Barta's bound for the XXZ model on a ring of 6

For 6 spins 1/2, H = Σ (SᵢˣSⱼˣ + SᵢʸSⱼʸ + 0.5 SᵢᶻSⱼᶻ) over 6 bonds: 1–2, 1–6, 2–3, 3–4, 4–5, 5–6. Bound the lowest energy E with total Sᶻ = 0, and the step from E to the lowest energy with Sᶻ = 1.

Bounds are rounded outwards (lower ones down, upper ones up) unless marked “about”, and the stars' minima are rounded down. Errors and the step's range come from the printed bounds.

Rotating the sublattice {1,3,5} by π about z (Marshall) makes every exchange element −1/2, so E ≥ min Hψ/ψ for any ψ > 0 on the 20 configurations with 3 spins down. If a counts antiparallel bonds, ψ = 1 has Hψ/ψ = 0.75 − 0.75a. As a is at most 6 and averages 6×2×3×3/(6×5) = 18/5, −3.75 ≤ E ≤ −1.950.

Take ψ = tᵃ with t = 1.34. Exchanging an antiparallel bond's spins adds −½t^(the change in a) to the diagonal energy. The worst configuration at each a:
a | configurations | down spins of the worst | Hψ/ψ
6 | 2 | {1,3,5} | −0.75 − ½(6t⁻²) ≥ −2.421
4 | 12 | {1,2,4} | −0.25 − ½(t² + 2 + t⁻²) ≥ −2.427
2 | 6 | {1,2,3} | 0.25 − ½(2t²) ≥ −1.546
So E ≥ −2.427. Raising t worsens the row a = 4, and lowering it a = 6. Numerically, those values of a hold 61% and 35% of the true state's weight.

For comparison, a star of d bonds with Sᶻ = m has its lowest level at −Δ/4 − ½√((d+1)²/4 + (Δ² − 1)m²) if |m| ≤ (d − 1)/2, where Δ = 0.5 is the zz coupling. Its polarized states, at Δd/4, lie higher. H is the sum of the stars of 2 bonds around {1,3,5}, with the minima −0.125 − ½√(1.5² − 0.75×0.5²), so E ≥ −3×0.844 = −2.532.

The eigenvector certifies −2.368034 ≤ E ≤ −2.368033. Barta's and Rayleigh's bounds, each optimized, with parameters counted after symmetry and errors relative to that upper end:
  tᵃ (1 parameter): −2.425 (2.4%) and −2.354 (0.59%)
  + pairs at distance 2 (2 parameters): −2.368035 (<0.001%) and −2.368033 (<0.001%)
  + all pairs (2 parameters): −2.368035 (<0.001%) and −2.368033 (<0.001%)
Rayleigh's best t is about 1.417, and at its unrounded value Barta's bound is about −2.50.

With 2 spins down, such functions give [−1.914016, −1.914015]. So by them alone the step lies between −1.914016 + 2.368033 = 0.454017 and −1.914015 + 2.368035 = 0.45402. That sector's eigenvector certifies [−1.914016, −1.914015], and the two eigenvectors narrow the difference to [0.454017, 0.454019].